The transverse-field Ising model on a triangular prism, at Γ = 3

With Pauli matrices on 6 sites, H = C − Γ Σ Xᵢ and C = Σ J ZᵢZⱼ over 9 bonds:
J = −1 on 1–2, 1–3, 1–4, 2–3, 2–5, 3–6, 4–5, 4–6, 5–6
Bound the lowest energy E₀.

Bounds are rounded outwards (lower ones down, upper ones up), and the values g(b) are rounded down before they are summed. Errors come from the printed bounds.

C is least, −9, in 2 configurations, such as all up. So −9 − 6×3 = −27 ≤ E₀ ≤ −18, the energy with every X = 1. Give each site half of its bonds' energy, of size at most ½Σ|J|. Xᵢ anticommutes with that, so E₀ ≥ −6×√(3² + 1.5²) ≥ −20.125.

No off-diagonal element is positive, so E₀ ≥ min Hψ/ψ over configurations, for any ψ > 0 (Barta). Take ψ = r^(C/2) with r = 0.837. If flipping site i raises C by 2bᵢ, then Hψ/ψ = Σ g(bᵢ) with g(b) = −b/2 − 3×0.837ᵇ, which is at least −3.26 at b = 3, −3.011 at 1, −3.085 at −1, −3.617 at −3. The worst configuration at each value of C:
C | configurations | down spins of the worst | Hψ/ψ
−9 | 2 | {} | 6g(3) ≥ −19.56
−3 | 14 | {1} | 2g(3) + 3g(1) + g(−3) ≥ −19.17
−1 | 18 | {1,2} | g(3) + 2g(1) + 3g(−1) ≥ −18.537
1 | 12 | {1,2,4} | 2g(1) + 4g(−1) ≥ −18.362
3 | 12 | {2,4} | 2g(1) + 2g(−1) + 2g(−3) ≥ −19.426
5 | 6 | {2,3,4} | 4g(−1) + 2g(−3) ≥ −19.574
So Barta's bound is E₀ ≥ −19.574.

The eigenvector certifies −18.91138 ≤ E₀ ≤ −18.91137. It has mean X ≈ 0.93, and weight ≈ 0.16 on the 2 minima of C. Optimized Barta and Rayleigh bounds, with sizes counted after symmetry, and errors from that upper end relative to the 0.91137 that it gains below −18:
  log ψ ∝ C (1 parameter): −19.561 (71%) and −18.887 (2.7%)
  a weight per bond (2 parameters): −19.446 (59%) and −18.887 (2.7%)
  + ZᵢZⱼ at distance 2 (3 parameters): −19.010 (11%) and −18.91103 (0.037%)
  + any function of each bᵢ (4 parameters): −18.929 (1.9%) and −18.91130 (<0.01%)
Minimizing ⟨H⟩ subject only to ⟨O†O⟩ ≥ 0 needs no enumeration. It gives −18.955 (4.8%; 10 moments) with O spanned by 1 and single Paulis, −18.955 (4.8%; 17 moments) with bond ZZ too and −18.91149 (0.013%; 67 moments, 0.1 s) with all bond strings.

The two simple lower bounds at other fields, each retuned:
Γ | anticommutation ≥ | r | Barta ≥ | E₀ ≤
0.25 | −9.13 | 0.37 | −9.08 | −9.06
1 | −10.82 | 0.61 | −10.37 | −10.03
10 | −60.68 | 0.95 | −60.45 | −60.23